How much do the electrons of U¹⁴⁺ repel?

The uranium ion U¹⁴⁺ has 78 electrons and a fixed nucleus, with H = Σᵢ(−½∇ᵢ² − 92/rᵢ) + W (continuum, nonrelativistic, atomic units), where W sums 1/rᵢⱼ over 3003 pairs. Bound ⟨W⟩ and ⟨Σ1/rᵢ⟩ in an exact ground state, of energy E.

Bounds are rounded outwards (lower ones down, upper ones up). The gap and percentages come from the printed numbers.

The Hartree–Fock determinant [Xe] 4f¹⁴ 5d¹⁰ ¹S gives E ≤ −25615. So for any number t, a lower bound L on H + tW gives, in the ground state, t⟨W⟩ ≥ L − E ≥ L + 25615. Smearing the 78 electrons to Gaussians of width s lowers their repulsion, and their difference from a screening charge (charges q shaped like exp(−r²/a²)) has a positive Coulomb energy. Dropping that square gives Onsager's inequality W ≥ Σᵢu(rᵢ) − D, with u(r) = maxₛ[Σq erf(r/√(a² + s²))/r − 1/(√(2π)s)] and D = ΣΣqq′/√(π(a² + a′²)). That leaves independent electrons, whose lowest levels we add up. At t = 0, (q, a) = (3.4, 0.022), (13.8, 0.078), (33.6, 0.24), (26.8, 0.61) gives D ≤ 9188.55 (the unrounded sum of self-energies near 210, 974, 1877, 470 and cross terms near 653, 535, 168, 2073, 679, 1550). At a few radii, with one term for each Gaussian and the smeared electron's self-energy last, adding the terms as rounded:

r | best s | u(r) | screened charge 92 − ru
0.01 | 0.012 | 145 + 196 + 158 + 50 − 33 = 516 | 86.8
0.03 | 0.017 | 99 + 186 + 157 + 50 − 23 = 469 | 77.9
0.1 | 0.036 | 34.0 + 124.2 + 147.8 + 49.1 − 11.1 = 344.0 | 57.6
0.3 | 0.083 | 11.3 + 46.0 + 101.4 + 45.5 − 4.8 = 199.4 | 32.2
1 | 0.32 | 3.40 + 13.80 + 33.59 + 25.73 − 1.25 = 75.27 | 16.7

Lower bounds on the filled levels of −½∇² − 92/r + u are 1s² −3731.58, 2s² −659.98, 2p⁶ −640.62, 3s² −175.25, 3p⁶ −165.43, 3d¹⁰ −146.57, 4s² −51.74, 4p⁶ −47.10, 4d¹⁰ −38.31, 4f¹⁴ −26.14, 5s² −18.33, 5p⁶ −16.45, 5d¹⁰ −13.08, so E ≥ −16836.92 − 9188.55 ≥ −26026. That gap, 411 or 1.6% of the upper bound's size, gets divided by t, so t can't be small, while a large t distorts the atom.

The ground state's kinetic energy is |E| (virial theorem), so rescaling it gives the sharper 2|E| − t⟨W⟩ ≤ 2√(|E||L|). As |E| − √(|E||L|) grows with |E| here, 25615 may stand for |E|. The table shows both versions.

t | L | ⟨W⟩, plain | ⟨W⟩, rescaled
−1 | −36904 | ≤ 11289 | ≤ 10262
−0.95 | −36261 | ≤ 11207 | ≤ 10236
−0.7 | −33195 | ≤ 10829 | ≤ 10128
−0.5 | −30929 | ≤ 10628 | ≤ 10128
−0.3 | −28833 | ≤ 10727 | ≤ 10410
−0.2 | −27851 | ≤ 11180 | ≤ 10947
−0.1 | −26915 | ≤ 13000 | ≤ 12840
0.07 | −25433 | ≥ 2600 | ≥ 2604
0.15 | −24788 | ≥ 5513 | ≥ 5558
0.2 | −24403 | ≥ 6060 | ≥ 6133
0.3 | −23693 | ≥ 6406 | ≥ 6531
0.5 | −22505 | ≥ 6220 | ≥ 6421
0.7 | −21568 | ≥ 5781 | ≥ 6029

At t = −0.7, with u and D multiplied by 0.3, (q, a) = (2.7, 0.019), (10.6, 0.062), (32.8, 0.16), (32, 0.36) gives 0.3D ≤ 3726.71 (the unrounded sum of self-energies near 45.9, 217, 805, 340 and cross terms near 149, 186, 81.1, 686, 314, 902) and, per electron, the lower bounds 1s² −4053.41, 2s² −913.86, 2p⁶ −907.09, 3s² −362.54, 3p⁶ −358.55, 3d¹⁰ −350.98, 4s² −186.67, 4p⁶ −184.38, 4d¹⁰ −180.07, 4f¹⁴ −174.13, 5s² −112.89, 5p⁶ −111.58, 5d¹⁰ −109.16, so H + tW ≥ −29468.26 − 3726.71 ≥ −33195. Hence ⟨W⟩ ≤ 2(25615 − √(25615 × 33195))/(−0.7) ≤ 10128.

At t = 0.3, with u and D multiplied by 1.3, (q, a) = (4.3, 0.025), (17.1, 0.098), (34.9, 0.33), (15.3, 1.1) gives 1.3D ≤ 9347.57 (the unrounded sum of self-energies near 384, 1547, 1914, 110 and cross terms near 1066, 665, 87.7, 2543, 348, 682) and, per electron, the lower bounds 1s² −3647.01, 2s² −599.33, 2p⁶ −575.79, 3s² −135.81, 3p⁶ −124.45, 3d¹⁰ −102.77, 4s² −26.43, 4p⁶ −21.68, 4d¹⁰ −12.94, 5s² −3.17, 5p⁶ −1.78, 4f¹⁴ −1.56, 6s² −0.04, 6p⁶ −0.01, 7s² −0.01, so H + tW ≥ −14344.80 − 9347.57 ≥ −23693. Hence ⟨W⟩ ≥ 2(25615 − √(25615 × 23693))/0.3 ≥ 6531.

So 6531 ≤ ⟨W⟩ ≤ 10128, around the determinant's 8888. The width is 40% of that value and 8.8 times the energy gap, and rescaling removed 15% of the plain interval. The virial theorem also gives 92⟨Σ1/rᵢ⟩ = ⟨W⟩ + 2|E|, so ⟨Σ1/rᵢ⟩ is between (6531 + 51230)/92 ≥ 627 and (10128 + 52052)/92 ≤ 676. The determinant has 2 × 91.4 + 2 × 21.7 + 6 × 21.7 + 2 × 8.6 + 6 × 8.5 + 10 × 8.5 + 2 × 3.9 + 6 × 3.8 + 10 × 3.6 + 14 × 3.4 + 2 × 1.8 + 6 × 1.7 + 10 × 1.6 ≈ 654, subshell by subshell. The ratio of repulsion to nuclear attraction, ⟨W⟩/(⟨W⟩ + 2|E|), lies between 0.111 and 0.166.